Ground-state energy of soft matter in 3 dimensions with the soft-core repulsion 1/(1 + (r/1.5)⁸)

Identical classical particles lie in 3 dimensions at mean density 1, with the pair energy v(r) = 1/(1 + (r/1.5)⁸). They may coincide. Bound e₀, the infimum of the energy per particle e over all periodic configurations, with any cell and any number of particles in it.

Bounds are rounded outwards (lower ones down, upper ones up). Unless stated otherwise, gaps come from the printed bounds.

Poisson summation gives, for any smooth and rapidly falling radial h,
e = [ĥ(0) − h(0)]/2 + ½ Σ n (v − h)(r) + ½ Σ m ĥ(k),
where n is the mean number of partners at distance r, m ≥ 0 is the Bragg intensity at |k| > 0 (1 for each reciprocal vector of a lattice), and transforms use exp(−2πik·x). The first term is Cohn and Kumar's bound if h ≤ v and ĥ ≥ 0. Numerically v̂(0) = 18.027, and v̂ dips to −0.67 at k = 0.57, so h = v isn't allowed. The bcc crystal has its first Bragg shell at 1.122, and putting that at the dip would take (1.122/0.57)³ = 7.6 particles per site.

The best trial crystal from a wider scan, and four of its rivals, with each pair on a site costing v(0) = 1. Both v and e use the unrounded r, and e covers all shells, with the tail bounded.
crystal | per site | first three r (n) on other sites | v(r) | e, at most
fcc | 7 | 2.147 (84), 3.037 (42), 3.719 (168) | 0.0537, 0.00353, 0.000700 | 5.4135
ideal hcp | 7 | 2.147 (84), 3.037 (42), 3.506 (14) | 0.0537, 0.00353, 0.00112 | 5.4136
bcc | 7 | 2.087 (56), 2.41 (42), 3.408 (84) | 0.0664, 0.0220, 0.00140 | 5.436
fcc | 8 | 2.245 (96), 3.175 (48), 3.888 (192) | 0.0382, 0.00248, 0.000490 | 5.462
ideal hcp | 8 | 2.245 (96), 3.175 (48), 3.666 (16) | 0.0382, 0.00248, 0.000785 | 5.462

A certificate of degree 3. With x = 0.25πr² and y = πk²/0.25, the transform takes x, x², x³ times e⁻ˣ to 1.5 − y, 3.75 − 5y + y², 13.125 − 26.25y + 10.5y² − y³ times 0.25^(−3/2) e⁻ʸ. So
h = (0.9991 + 0.2566x + 0.0745x² − 0.0192x³) e⁻ˣ has
ĥ = 0.25^(−3/2) (1.411375 − 0.1251y − 0.1271y² + 0.0192y³) e⁻ʸ.
Interval arithmetic proves h ≤ v and ĥ ≥ 0. It's nearly tight at r = 0 (v = 1.000, h = 0.9991), r = 2.19 (v = 0.04620, h = 0.04617) and k = 0.62 (ĥ = 0.00035). With ĥ(0) = 11.291 it gives e₀ ≥ 5.14.

Higher degrees, verified in the same way, with the best of five widths. Gaps are relative to the correlation energy, 3.601, by which the upper bound undercuts the 9.014 of uncorrelated particles. The shells (uncertified) are the first with a weight over 0.001 in the relaxed optimum, the cheapest n, m ≥ 0 that obey Poisson's formula to that degree. No configuration need have them.
degree | x/πr² | r (n) | k (m) | lower bound | gap | seconds (for that width)
3 | 0.25 | 0 (5.71), 2.191 (100) | 0.617 (15.1) | 5.152 | 7.3% | 0.04
7 | 0.15 | 0 (6.05), 2.195 (96.1), 3.703 (245) | 0.598 (13.7) | 5.303 | 3.1% | 0.06
15 | 0.2 | 0 (6.08), 2.193 (94.9), 3.593 (177) | 0.595 (13.4), 0.975 (25.2) | 5.3196 | 2.6% | 0.09
27 | 0.15 | 0 (6.08), 2.193 (94.9), 3.592 (176) | 0.595 (13.4), 0.975 (24.9) | 5.3218 | 2.5% | 0.1
41 | 0.15 | 0 (6.08), 2.193 (94.8), 3.592 (176) | 0.595 (13.4), 0.974 (24.9) | 5.3219 | 2.5% | 0.3
So 5.3219 ≤ e₀ ≤ 5.4135.

The gap, from unrounded values, shell by shell in the best trial state:
shell | n or m | share of gap
r = 0 | 6 | under 0.1%
r = 2.147 | 84 | 10.3%
r = 3.037 | 42 | 30.1%
k = 0.57 | 8 | 18.3%
k = 0.659 | 6 | 36.1%
k = 0.931 | 12 | 2.1%
Farther shells supply 3.1%.

The last h also proves e₀ ≥ 5.8219ρ − 0.5 at every density ρ. If no two particles are closer than r₀, h ≤ v is only needed beyond it, and degree 41 gives e ≥ 5.3406 for r₀ = 0.1, e ≥ 5.3979 for r₀ = 0.2 and e ≥ 5.530 for r₀ = 0.3. So no configuration that keeps all particles 0.3 apart can reach e₀.